Thermal correlation of the spin-½ XY antiferromagnet on the pyrochlore lattice at T = 12

The infinite pyrochlore lattice has sites A, B, C and D in each cell (x,y,z). The bonds are A–B, A–B(−1,0,0), A–C, A–C(0,−1,0), A–D, A–D(0,0,−1), B–C, B–C(1,−1,0), B–D, B–D(1,0,−1), C–D, C–D(0,1,−1) and their translates, where a bare letter means cell 0. Each site has Pauli matrices X, Y, Z, and H is the sum of XᵢXⱼ + YᵢYⱼ over bonds. Bound ⟨X₁X₂⟩, where spin 1 is on A and spin 2 is on B, in any equilibrium state at temperature T = 12 that has all of H's symmetries.

Bounds are rounded outwards (lower ones down, upper ones up), unless marked "about". Gaps come from the printed numbers.

In equilibrium no local operator a can lower the free energy, which gives the energy–entropy balance ⟨a†[H,a]⟩/T ≥ ⟨a†a⟩ ln(⟨a†a⟩/⟨aa†⟩). The right side is convex, and so at least its tangent (1 + t)⟨a†a⟩ − c⟨aa†⟩ whenever c ≥ eᵗ.

Number the nearby sites 3 = B(−1,0,0), 4 = C, 5 = C(0,−1,0), 6 = D, 7 = D(0,0,−1), 8 = A(1,0,0), 9 = C(1,−1,0), 10 = D(1,0,−1). Then [H, X₁] = −2iZ₁Y₂ − 2iZ₁Y₃ − 2iZ₁Y₄ − 2iZ₁Y₅ − 2iZ₁Y₆ − 2iZ₁Y₇ and [H, Z₁] = −2iY₁X₂ + 2iX₁Y₂ − 2iY₁X₃ + 2iX₁Y₃ − 2iY₁X₄ + 2iX₁Y₄ − 2iY₁X₅ + 2iX₁Y₅ − 2iY₁X₆ + 2iX₁Y₆ − 2iY₁X₇ + 2iX₁Y₇, and so on. Symmetry, with complex conjugation, reduces the averages needed below to m₁ = ⟨X₁X₂⟩, m₂ = ⟨Z₁Z₂⟩, m₃ = ⟨X₂X₃⟩ and m₄ = ⟨X₂X₅⟩. Each inequality is scaled to whole numbers.

For a lower bound:
a = X₁X₂ + Y₁Y₂ − Z₁Z₂ has ⟨a†a⟩ = 3 + 4m₁ − 2m₂, ⟨aa†⟩ = 3 + 4m₁ − 2m₂ and ⟨a†[H,a]⟩ = −112m₁ − 16m₃ − 32m₄, and with t = 0, c = 1 gives −7m₁ − m₃ − 2m₄ ≥ 0.
a = X₂ − X₁ − iY₁Z₂ + iZ₁Y₂ has ⟨a†a⟩ = 4 − 8m₁ − 4m₂, ⟨aa†⟩ = 4 + 4m₂ and ⟨a†[H,a]⟩ = 8 − 64m₁ − 8m₂ + 16m₃ + 32m₄, and with t = 1/2, c = 5/3 gives 1 + 5m₁ + 9m₂ + m₃ + 2m₄ ≥ 0.
a = Z₂ − iX₁Y₂ + iY₁X₂ − Z₁ has ⟨a†a⟩ = 4 − 8m₁ − 4m₂, ⟨aa†⟩ = 4 + 8m₁ − 4m₂ and ⟨a†[H,a]⟩ = 16 − 80m₁ − 16m₂ + 16m₃ + 32m₄, and with t = 1, c = 11/4 gives 13 + 94m₁ − 13m₂ + 4m₃ + 8m₄ ≥ 0.
Added with weights 11, 3, 2, these make 29 + 126m₁ + m₂ ≥ 0. As no m exceeds 1 in size, m₁ ≥ −5/21, about −0.238.

For an upper bound:
a = Z₂ has ⟨a†a⟩ = 1, ⟨aa†⟩ = 1 and ⟨a†[H,a]⟩ = −24m₁, and with t = 0, c = 1 gives −m₁ ≥ 0.
So m₁ ≤ 0.

Imposing this for every a on k connected sites, at 12 equally spaced t up to ±0.6875, with stationarity and positive density matrices on k + 1 sites, is a semidefinite program. Gaps are relative to the size of a 14-site cluster's uncertified −0.069.
k | shapes of k sites | unknown averages | m₁ ≥ | m₁ ≤ | gap | time
1 | 1 | 2 | −1.000 | 0.001 | 1451% | 0.1 s
2 | 1 | 6 | −0.214 | −0.043 | 248% | 0.2 s
3 | 3 | 75 | −0.112 | −0.049 | 91% | 3 s

At k = 3, the range is [−0.334, 0.636] without the balance inequalities, [−0.264, −0.049] with only the negative t, [−0.112, −0.045] with only the positive t, and [−0.115, −0.049] with four t up to ±0.5625. Leaving out stationarity changes neither end by as much as 0.001. At other temperatures, with the t spaced to suit, it is [−0.023, −0.018] at T = 48, [−0.048, −0.031] at T = 24, [−0.246, −0.068] at T = 6 and [−0.325, −0.084] at T = 3.